Certified bond orders and charges of pyridazine in the Hubbard model

The molecule is C₄H₄N₂, with the SMILES c1ccnnc1. Its six heavy atoms, numbered in that order, have one π orbital each, and the six bonds are 1–2–3–4–5–6 and 1–6. The Hamiltonian is H = −t Σ hᵢⱼ + Σ εᵢnᵢ + U Σ nᵢ↑nᵢ↓, where hᵢⱼ = Σσ (c†ᵢσ cⱼσ + h.c.) hops along a bond. Here t = 1 and U = 6, so energies are in units of t. The site energy εᵢ is −0.5 on nitrogens 4 and 5, and 0 elsewhere.

Consider the lowest state of this finite lattice model with six π electrons and total spin S = Sᶻ = 0, or the equal mixture if there are several. We bound its expectation values of 10 local operators X, such as h₃₄, n₄, n₃↑n₃↓ and S₁·S₂. A bond's order is ⟨hᵢⱼ⟩/2.

Bounds are rounded outwards (lower ones down, upper ones up). Ratios and percentages come from the printed numbers.

The Hückel levels are −2.217, −1.213, −1.101, 0.727, 0.930 and 1.873, so six free electrons close a shell below a gap of 1.828. Atom by atom, the frontier orbitals are (0.26, −0.26, −0.56, −0.35, 0.35, 0.56) at −1.101 and (0.45, −0.45, −0.12, 0.53, −0.53, 0.12) at 0.727. A Lanczos vector of spin 0 over 400 determinants shows that the lowest singlet has ⟨H⟩ ≤ −3.6546, against −2.9516 for the best determinant found, a correlation energy of 0.7030. So that singlet's ⟨X⟩ lies between the least and greatest values over all moments that obey its ceiling on ⟨H⟩, make ⟨A†B⟩ a positive semidefinite matrix, and have ⟨A†Z⟩ = 0 for Z = Σnᵢ − 6 and the total Sᶻ and S⁺. They are also invariant under spin rotations and the symmetry (1↔2, 3↔6, 4↔5). A and B run over 1, cᵢσ, nᵢ, nᵢ↑nᵢ↓, cᵢ↑cᵢ↓ and the spins Sᵢ and the families below, together with adjoints, spin-rotated images and i ↔ j.

level | added | moments | ⟨H⟩ ≥ | room under the ceiling | room/correlation energy | seconds for all X
1 | nᵢ↓cᵢ↑ on the 6 atoms | 90 | −4.2167 | 0.5621 | 80% | 0.9
2 | Sᶻᵢcⱼ↑ + S⁻ᵢcⱼ↓ on the 6 bonds; Sᶻᵢcₖ↑ + S⁻ᵢcₖ↓ on the 6 pairs i, k two bonds apart | 281 | −3.8023 | 0.1477 | 21% | 3.2
3 | c†c and cc on all 15 pairs (the D, Q and G conditions); Sᵢ×Sⱼ on the 6 bonds; Sᶻᵢ(nⱼ↓ − ½)cⱼ↑ + S⁻ᵢ(nⱼ↑ − ½)cⱼ↓ on the 6 bonds; nᵢcⱼ↑ on the 6 bonds | 736 | −3.6807 | 0.0261 | 3.7% | 18
4 | stationarity conditions, ⟨[H, A†B]⟩ = 0, true of any eigenstate, for A and B of the form cᵢ↑ or nᵢ↓cᵢ↑ | 742 | −3.6807 | 0.0261 | 3.7% | 18

Each end of each interval on ⟨X⟩ has its own verified certificate.

X | free electrons | level 1 | level 2 | level 3 | level 4 | symmetry-averaged trial state
h₁₂ | 1.346 | [−0.07, 1.65] | [0.38, 1.31] | [0.612, 1.054] | [0.679, 0.978] | 0.826
h₁₆ | 1.310 | [0.21, 1.48] | [0.46, 1.22] | [0.648, 1.008] | [0.691, 0.962] | 0.822
h₃₄ | 1.345 | [0.21, 1.49] | [0.47, 1.22] | [0.656, 1.016] | [0.699, 0.970] | 0.830
h₄₅ | 1.282 | [−0.07, 1.65] | [0.38, 1.31] | [0.607, 1.049] | [0.675, 0.974] | 0.821
n₃ | 0.923 | [0.82, 1.15] | [0.910, 1.068] | [0.9579, 1.0222] | [0.9817, 0.9981] | 0.9903
n₄ | 1.124 | [0.88, 1.17] | [0.947, 1.087] | [0.9869, 1.0401] | [1.0032, 1.0243] | 1.0126
n₃↑n₃↓ | 0.213 | [0.002, 0.184] | [0.020, 0.118] | [0.0410, 0.0827] | [0.0534, 0.0687] | 0.0594
n₄↑n₄↓ | 0.316 | [0.004, 0.202] | [0.027, 0.138] | [0.0499, 0.0968] | [0.0633, 0.0829] | 0.0707
S₁·S₂ | −0.170 | [−0.74, 0.74] | [−0.61, −0.08] | [−0.508, −0.256] | [−0.498, −0.263] | −0.389
S₄·S₅ | −0.154 | [−0.74, 0.74] | [−0.61, −0.08] | [−0.505, −0.252] | [−0.494, −0.258] | −0.384

Level 1 proves that the interaction lowers ⟨n₃↑n₃↓⟩ and that the interaction lowers ⟨n₄↑n₄↓⟩. Level 3 proves that the interaction lowers ⟨S₁·S₂⟩. Level 4 proves that atom 4 has a negative π charge. Stationarity narrows the intervals by 7% for S₄·S₅ up to 74% for n₃.

A worse trial state raises the ceiling. At level 3 the interval for h₄₅ then grows like this:

ceiling raised by | room | interval | width/√room
0 | 0.0261 | [0.607, 1.049] | 2.7
0.03 | 0.0561 | [0.504, 1.147] | 2.7
0.08 | 0.1061 | [0.383, 1.258] | 2.7
0.4 | 0.4261 | [−0.023, 1.612] | 2.5

From the first row to the third, the width goes as the room to the power 0.49, near the ½ expected if the least energy at fixed ⟨X⟩ is quadratic in ⟨X⟩.